Building the Kantorovich potential of four electrons on 11 sites of a simple cubic lattice

A finite lattice model has four electrons, at most one per site. The sites are A (3,0,0), B (0,1,0), C (1,1,0), D (2,1,0), E (3,1,0), F (3,0,1), G (0,1,1), H (1,1,1), J (2,1,1), K (1,1,2), L (1,2,2). The Coulomb pair energy 60/r is rounded to w = 60, 42, 35, 30, 27, 24, 21, 20, 19, 18, 17 at squared distances r² = 1, 2, 3, 4, 5, 6, 8, 9, 10, 11, 12. The mean occupations are ρ = A 0.4, B 0.3, C 0.6, D 0.6, E 0.1, F 0.2, G 0.2, H 0.4, J 0.3, K 0.3, L 0.6. A plan is a mixture of configurations (lists of occupied sites) with these means, and V is the least mean repulsion of any plan. No quantum state with these occupations has less.

The pair energies are
   B  C  D  E  F  G  H  J  K  L
A 19 27 42 60 60 18 24 35 20 17
B    60 30 20 18 60 42 27 27 24
C       60 30 24 42 60 42 30 27
D          60 35 27 42 60 27 24
E             42 19 27 42 21 20
F                19 27 42 24 20
G                   60 30 42 35
H                      60 60 42
J                         42 35
K                            60

Given any potential u on the sites, call a configuration's repulsion minus its sum of u its net energy. If c is the lowest of the 330 net energies, averaging gives V ≥ c + Σ u_i ρ_i. Start from the Hartree potential Σ_{j≠i} w_ij ρ_j, rounded: u = A 105, B 127, C 143, D 138, E 138, F 115, G 139, H 165, J 160, K 138, L 103. The lowest is BEJK, with c = 179 − 127 − 138 − 160 − 138 = −384, so V ≥ −384 + 530.5 = 146.5.

If every lowest configuration has at most k electrons in a set S, but ρ(S) > k, raising u on S by δ gains δ(ρ(S) − k), until a fuller configuration ties. Each step scans many sets for an S with a large gain. It lists the configurations that are lowest, then one that ties with them soonest and its present net energy.
1. S = ADL has ρ = 1.6 but gets none from BEJK. ADGK has 2 there, at 176 − 105 − 138 − 139 − 138 = −344, so δ = 40/2 = 20. Now u = (125, 127, 143, 158, 138, 115, 139, 165, 160, 138, 123), c = −384, V ≥ 178.5.
2. S = CF has ρ = 0.8 but gets none from ADGK, BEJK. BDFK has 1 there, at 161 − 127 − 158 − 115 − 138 = −377, so δ = 7. Now u = (125, 127, 150, 158, 138, 122, 139, 165, 160, 138, 123), c = −384, V ≥ 184.1.
3. S = BCDGHJKL has ρ = 3.3 but gets 3 from ADGK, BDFK, BEJK. BDJK has 4 there, at 213 − 127 − 158 − 160 − 138 = −370, so δ = 14. Now u = (125, 141, 164, 172, 138, 122, 153, 179, 174, 152, 137), c = −426, V ≥ 188.3.
4. S = CD has ρ = 1.2 but gets at most 1 from ADGK, BDFK, BDJK, BEJK. CDGK has 2 there, at 228 − 164 − 172 − 153 − 152 = −413, so δ = 13. Now u = (125, 141, 177, 185, 138, 122, 153, 179, 174, 152, 137), c = −439, V ≥ 190.9.
5. S = ACFHJKL has ρ = 2.8 but gets 2 from ADGK, BDFK, BDJK, CDGK. CDFK has 3 there, at 200 − 177 − 185 − 122 − 152 = −436, so δ = 3. Now u = (128, 141, 180, 185, 138, 125, 153, 182, 177, 155, 140), c = −445, V ≥ 193.3.
6. S = ABCEL has ρ = 2 but gets 1 from ADGK, BDFK, BDJK, CDFK, CDGK. ABDK has 2 there, at 165 − 128 − 141 − 185 − 155 = −444, so δ = 1. Now u = (129, 142, 181, 185, 139, 125, 153, 182, 177, 155, 141), c = −446, V ≥ 194.3.
7. S = CEL has ρ = 1.3 but gets at most 1 from ABDK, ACGJ, ACJK, ADGK, ADHL, BDFK, BDHL, BDJK, CDFK, CDGK. ACJL has 2 there, at 183 − 129 − 181 − 177 − 141 = −445, so δ = 1. Now u = (129, 142, 182, 185, 140, 125, 153, 182, 177, 155, 142), c = −447, V ≥ 194.6.
8. S = ABEFGKL has ρ = 2.1 but gets 2 from ACGJ, ACJK, ACJL, ADHL, BDHL, CDFK, CDGK, CDGL, CEGJ, CEJK. ABDK has 3 there, at 165 − 129 − 142 − 185 − 155 = −446, so δ = 1. Now u = (130, 143, 182, 185, 141, 126, 154, 182, 177, 156, 143), c = −449, V ≥ 194.7.

The lowest configurations can now be mixed into ρ, and such a plan attains the bound:
probability | configuration | repulsion | sum of u
0.3 | BDHL | 30 + 42 + 24 + 42 + 24 + 42 = 204 | 653
0.2 | ACJL | 27 + 35 + 17 + 42 + 27 + 35 = 183 | 632
0.2 | CDFK | 60 + 24 + 30 + 35 + 27 + 24 = 200 | 649
0.1 | ACGJ | 27 + 18 + 35 + 42 + 42 + 30 = 194 | 643
0.1 | ADHL | 42 + 24 + 17 + 42 + 24 + 42 = 191 | 640
0.1 | CEGK | 30 + 42 + 30 + 19 + 21 + 42 = 184 | 633
Hence V = 0.3·204 + 0.2·183 + 0.2·200 + 0.1·194 + 0.1·191 + 0.1·184 = 194.7, which is 70.17 below the mean field, Σ_{i<j} w_ij ρ_i ρ_j = 264.87. Relative to that 70.17, the gap was 69% initially, 15% after step 2, 5.4% after step 4, 0.57% after step 6 and 0.14% after step 7.

Since c doesn't depend on ρ, the same u is a tangent bound for every other density:
charge moved | tangent bound | exact | an optimal plan
0.1 from G to E | 194.7 − 0.1·13 = 193.4 | 194.1 | 0.2 ACJL + 0.2 BDHL + 0.2 CDFK + 0.1 ABDK + 0.1 ADHL + 0.1 CEGJ + 0.1 CEHL
0.1 from G to K | 194.7 + 0.1·2 = 194.9 | 194.9 | 0.3 BDHL + 0.2 ACJL + 0.2 CDFK + 0.1 ACJK + 0.1 ADHL + 0.1 CEGK
0.2 from K to G | 194.7 − 0.2·2 = 194.3 | 194.8 | 0.3 ACGJ + 0.3 BDHL + 0.1 ADHL + 0.1 CDFK + 0.1 CDFL + 0.1 CEGL
0.6 from C to E | 194.7 − 0.6·41 = 170.1 | 188.1 | 0.3 ADHL + 0.1 AEGJ + 0.1 BDEK + 0.1 BEJK + 0.1 BEJL + 0.1 DEFK + 0.1 DEGL + 0.1 EFHL